Saturation field of competing exchange on a four-coordinated tetragonal net, J = (0.6, 1, −1)

Spins 1/2 sit on an infinite four-coordinated tetragonal net. Its 3D cell has eight sites (A1 to A8), and A5(−1,−1,0) is A5 shifted by (−1,−1,0) cells. Each cell's 16 bonds form three symmetry classes:
class 1, J₁ = 0.6: A1–A5(−1,−1,0), A2–A6, A3–A7(1,−1,0), A4–A8 (making dimers)
class 2, J₂ = 1: A1–A3, A1–A7, A2–A4, A2–A8(1,1,0), A3–A5, A4–A6(1,−1,0), A5–A7, A6–A8(0,2,0) (making squares)
class 3, J₃ = −1: A1–A2, A3–A4(0,0,−1), A5–A6(1,0,0), A7–A8(0,1,−1) (making dimers)
H = Σ J Sᵢ·Sⱼ − h Σ Sᶻᵢ counts each bond once, with ħ = 1. Bound h*, the least h at which the fully polarized state is a ground state.

Bounds are rounded outwards (lower ones down, upper ones up), and a tiny safety margin can shift even round values. Gaps and percentages come from the printed bounds.

Let p₁, p₂, p₃ average the singlet projector Π = 1/4 − S·S by class, and n average ν = 1/2 − Sᶻ. A cell's energy exceeds the polarized state's by −2.4 p₁ − 8p₂ + 4p₃ + 8hn. Since 0 ≤ Πᵢⱼ ≤ νᵢ + νⱼ, and the antiferromagnetic couplings sum to 2.6 at A1, h* ≤ 2.6.

Give a magnon, or one flipped spin, the amplitudes u = 3, 3, −3, −3, 2, −2, −3, 3 on A1, A2, A3, A4, A5, A6, A7, A8, changing sign with each step along the second axis. A bond's Π is then (Δu)²/2, and by class Σ(Δu)² is 2 × 5² + 2 × 6² = 122, 4 × 5² + 4 × 6² = 244 and 16. So h* ≥ (0.6 × 122 + 244 − 16)/(2 × 62) = 753/310 > 2.429.

Each of these optimized states lies below the polarized one for h under its entry, by interval arithmetic.
state | h* ≥
one magnon, with Bloch phases (0°, 170°, −85°) per cell | 2.434
16 unentangled spins, repeated by (1,0,0) (0,2,0) (0,1,1), with n = 0.06 | 2.274
one 16-site cluster, repeated by (1,0,0) (0,2,0) (0,1,1), with n = 0.11 | 2.280
one 16-site cluster joined by four 4-site gates, repeated by (1,0,0) (0,2,0) (0,1,1), with n = 0.01 | 2.419
A search for compact bound states of two, three or four magnons found none that beats one magnon.

Spread the coefficients of −2.4 p₁ − 8p₂ + 4p₃ + 8hn over a cluster to make an operator W, perhaps with added terms whose weights cancel over equivalent places. If W ≥ 0, then summing its symmetry copies shows that no state lies below the polarized one, so h* ≤ h. Here are six of 50 clusters tried with tuned weights, each the best trade-off of bound and simplicity in its size range, except V, picked as a weaker contrast:
I, a class-3 bond with four of its six neighbours: A1, A2, A6, A5(−1,−1,0), A3, A8(1,1,0)
II, a class-1 bond with its six neighbours: A1, A5(−1,−1,0), A2, A6(0,−1,0), A3, A7(−1,−1,0), A7, A3(−1,−1,0)
III, a 9-site ring with one of its 17 neighbours: A1, A2, A4, A6(1,−1,0), A5(0,−1,0), A7(0,−1,0), A8(0,0,−1), A4(0,0,−1), A3, A8(1,1,0)
IV, a 9-site ring with two of its 17 neighbours: A1, A2, A4, A6(1,−1,0), A5(0,−1,0), A7(0,−1,0), A8(0,0,−1), A4(0,0,−1), A3, A8(1,1,0), A5(−1,−1,0)
V, an octagon with four of its 16 neighbours: A1, A3, A7(1,−1,0), A1(1,−1,0), A5(0,−2,0), A7(0,−2,0), A3(−1,−1,0), A5(−1,−1,0), A2, A8(1,0,−1), A4(−1,−1,−1), A6(1,−2,0)
VI, a 9-site ring with five of its 17 neighbours: A1, A2, A4, A6(1,−1,0), A5(0,−1,0), A7(0,−1,0), A8(0,0,−1), A4(0,0,−1), A3, A1(0,−1,0), A3(0,−1,0), A5, A7, A8(1,1,0)
The table has the best h at which a search by Newton's method certified each, to 0.001, with the number of free weights in brackets.
cluster | sites | equal weights | tuned weights | added pair terms | added three-site terms | gap relative to 2.434 | seconds
I | 6 | 3.284 | 2.601 (2) | none free | none free | 6.9% | 0.9
II | 8 | 4.215 | 2.601 (4) | 2.601 (6) | none free | 6.9% | 1
III | 10 | 3.112 | 2.506 (7) | 2.490 (19) | 2.490 (35) | 2.3% | 5
IV | 11 | 3.443 | 2.506 (19) | not run | not run | 3.0% | 1
V | 12 | 3.615 | 2.601 (2) | none free | not run | 6.9% | 4
VI | 14 | 3.580 | 2.506 (12) | 2.467 (48) | not run | 1.4% | 64

At h = 2.51, number the sites of III from 1 to 10 and share out these weights evenly:
Π, class 1, total −2.4: −2.4 over 7–8
Π, class 2, total −8: −4 over 1–9, 5–6; −2 over 2–3, 4–10; −2 over 2–10, 3–4
Π, class 3, total 4: 2 over 1–2, 4–5; 2 over 6–7, 8–9
ν, total 20.08: 3.8 over 1, 5; 3.8 over 2, 4; 4 over 3, 10; 3.8 over 6, 9; 4.68 over 7, 8
With 1 to 6 flipped spins, W's lowest levels are 0.0027, 0.069, 0.22, 0.47, 1.5, 4.4, and no other sector of flipped spins goes below the least of them. Interval Cholesky factorization proves W ≥ 0.0026 outside the polarized state, where it vanishes, so h* ≤ 2.51. The table's 2.506 comes from a separate certificate at that h, with the weights tuned to seven decimals.

The best upper bound is the table's entry for VI with added pair terms, whose certificate isn't printed. So 2.434 ≤ h* ≤ 2.467. Cluster VI closes 80% of the distance from 2.6 to 2.434. No state tried beats the single magnon's 2.434, but the bounds leave room for one.